Building a superpotential for the attractive Hellmann potential, one function at a time

In the continuum in three dimensions, H = −½∇² + V(r) in atomic units, with V(r) = −(1 + e^(−2r))/r. Bound the lowest level E with ℓ = 0 and with ℓ = 1 by factorizing H. Errors are relative to the binding energy.

Bounds are rounded outwards (lower ones down, upper ones up). Errors come from the printed numbers, unless stated otherwise.

For ℓ = 0 and any φ(r), let A = d/dr − 1/r + φ. On reduced radial functions H = ½A†A + L, where L = V + ½(φ′ + 2φ/r − φ²), so E ≥ inf L (Barta), as A†A ≥ 0. If the solution of Au = 0 has a finite norm and energy, it gives the upper bound ⟨L⟩. Maximizing inf L is a convex problem. Of 27 candidate terms, each step adds the one that does best and can be rounded and proved in interval arithmetic, with near ties going to the shorter formula. A few of the others, picked by rank, are compared with it, using unrounded and uncertified optima. The tables give each step's bounds, L at a few radii, and the time to round and prove the lower bound. Errors are measured from the middle of the node count's interval.

1. Alone, 1/(2 + r) leaves an error of 20%. Using e^(−0.5r) instead would make it 1.5 times as large, and using a constant instead would make it 5.9 times as large. With φ = 4.4/(2 + r), L = −1/r + 4.4/(r(2 + r)) − 11.88/(2 + r)² − e^(−2r)/r ≥ −1.117, tightest at r ≈ 0.49. Here u = r (2 + r)^(−4.4).
2. Adding r/√(4 + r²) removes 96% of the error. That gain would be 91% as large with a constant, 81% with e^(−r) and under 1% with 1/r. With φ = 4.02/(2 + r) + 0.645r/√(4 + r²), L = −1/r + 0.9675/√(4 + r²) + 4.02/(r(2 + r)) − 0.2080125r²/(4 + r²) − 2.5929r/((2 + r)√(4 + r²)) − 10.0902/(2 + r)² − 0.3225r²/(4 + r²)^(3/2) − e^(−2r)/r ≥ −0.9413, tightest at r ≈ 0.26 and 1.1. Here u = r (2 + r)^(−4.02) exp(−0.645√(4 + r²)).
3. Adding r e^(−0.25r²) removes 55% of the error. That gain would be 58% as large with r/(4 + r²), 7.3% with 1/(0.2 + r) and under 1% with 1/r. With φ = 4.03/(2 + r) + 0.79r/√(4 + r²) − 0.0762r e^(−0.25r²), φ′ = −4.03/(2 + r)² + 3.16/(4 + r²)^(3/2) + 0.0381(r² − 2)e^(−0.25r²) and L ≥ −0.9376, tightest at r ≈ 0.35 and 1.5.
4. Adding r/(0.25 + r²) removes 87% of the error. That gain would be 98% as large with r e^(−2r). With φ = 4.003/(2 + r) + 0.805r/√(4 + r²) − 0.0858r e^(−0.25r²) + 0.0098r/(0.25 + r²), φ′ = −4.003/(2 + r)² + 3.22/(4 + r²)^(3/2) + 0.0429(r² − 2)e^(−0.25r²) − 0.0392(1 + 2r)(2r − 1)/(1 + 4r²)² and L ≥ −0.93491, tightest at r ≈ 0.12 and 0.52.
5. Adding r e^(−2r) removes 41% of the error. That gain would be 93% as large with 1/(0.5 + r). With φ = 4.0023/(2 + r) + 0.81r/√(4 + r²) − 0.0883r e^(−0.25r²) + 0.0056r/(0.25 + r²) + 0.0238r e^(−2r), φ′ = −4.0023/(2 + r)² + 3.24/(4 + r²)^(3/2) + 0.04415(r² − 2)e^(−0.25r²) − 0.0224(1 + 2r)(2r − 1)/(1 + 4r²)² + 0.0238(1 − 2r)e^(−2r) and L ≥ −0.93475, tightest at r ≈ 0.14, 0.51, 1.1 and 2.3.

A validated node count gives −0.93451895 < E < −0.93451894.
step | lower | error | upper | error | L(0.1) | L(0.39) | L(0.81) | L(1.5) | L(3) | time
1 | −1.117 | 20% | −0.892 | 4.5% | 0.071 | −1.099 | −1.050 | −0.832 | −0.516 | 10 ms
2 | −0.9413 | 0.73% | −0.93417 | 0.037% | −0.9119 | −0.9394 | −0.9390 | −0.9367 | −0.8388 | 60 ms
3 | −0.9376 | 0.33% | −0.934506 | 0.0014% | −0.8793 | −0.9373 | −0.9349 | −0.9376 | −0.9229 | 90 ms
4 | −0.93491 | 0.042% | −0.9345136 | 0.00057% | −0.93475 | −0.93465 | −0.93459 | −0.93486 | −0.92850 | 0.2 s
5 | −0.93475 | 0.025% | −0.9345145 | 0.00048% | −0.93432 | −0.93466 | −0.93467 | −0.93454 | −0.93003 | 0.2 s

Refitting without one term multiplies the final unrounded error by ∞ (1/(2 + r)), 97 (r/√(4 + r²)), 21 (r e^(−0.25r²)), 1.9 (r/(0.25 + r²)) and 1.7 (r e^(−2r)). At step 5 the dual optimum (uncertified), the lowest-energy distribution that these terms can't rule out, puts probabilities 0.071, 0.349, 0.481 and 0.099 at r ≈ 0.153, 0.479, 1.08 and 2.29. Its ⟨r⟩ ≈ 0.924 and ⟨V⟩ ≈ −2.35 compare with the true 0.926 and −2.36.

For ℓ = 1, L = V + ½(φ′ + 4φ/r − φ²).

1. Alone, 1/(5 + r) leaves an error of 23%. Using 1/√r instead would make it 1.2 times as large, and using e^(−0.2r) instead would make it 1.6 times as large. With φ = 5/(5 + r), L = −1/r + 10/(r(5 + r)) − 15/(5 + r)² − e^(−2r)/r ≥ −0.158, tightest at r ≈ 3.7. Here u = r² (5 + r)⁻⁵.
2. Adding r e^(−r) removes 48% of the error. That gain would be 99% as large with r/(1 + r²). With φ = 5.1/(5 + r) − 0.54r e^(−r), L = −1/r + 10.2/(r(5 + r)) − 15.555/(5 + r)² − 1.35e^(−r) + 0.27r e^(−r) + 2.754r e^(−r)/(5 + r) − e^(−2r)/r − 0.1458r²e^(−2r) ≥ −0.144, tightest at r ≈ 4.5. Here u = r² (5 + r)^(−5.1) exp(−0.54e^(−r) − 0.54r e^(−r)).
3. Adding r e^(−0.04r²) removes 80% of the error. That gain would be 86% as large with r e^(−0.5r). With φ = 7.45/(5 + r) − 1.18r e^(−r) − 0.101r e^(−0.04r²), φ′ = −7.45/(5 + r)² + 1.18(r − 1)e^(−r) + 0.00404(2r² − 25)e^(−0.04r²) and L ≥ −0.1317, tightest at r ≈ 1.4, 4.0 and 8.4.

A validated node count gives −0.128605 < E < −0.128604.
step | lower | error | upper | error | L(1) | L(2.6) | L(4.5) | L(7) | L(10) | time
1 | −0.158 | 23% | −0.1196 | 7.0% | 0.115 | −0.140 | −0.155 | −0.128 | −0.100 | 10 ms
2 | −0.144 | 12% | −0.1224 | 4.8% | −0.116 | −0.123 | −0.143 | −0.127 | −0.101 | 30 ms
3 | −0.1317 | 2.4% | −0.12840 | 0.16% | −0.1148 | −0.1265 | −0.1310 | −0.1299 | −0.1284 | 70 ms

These factorizations alone put the excitation energy between 0.8028 and 0.8064.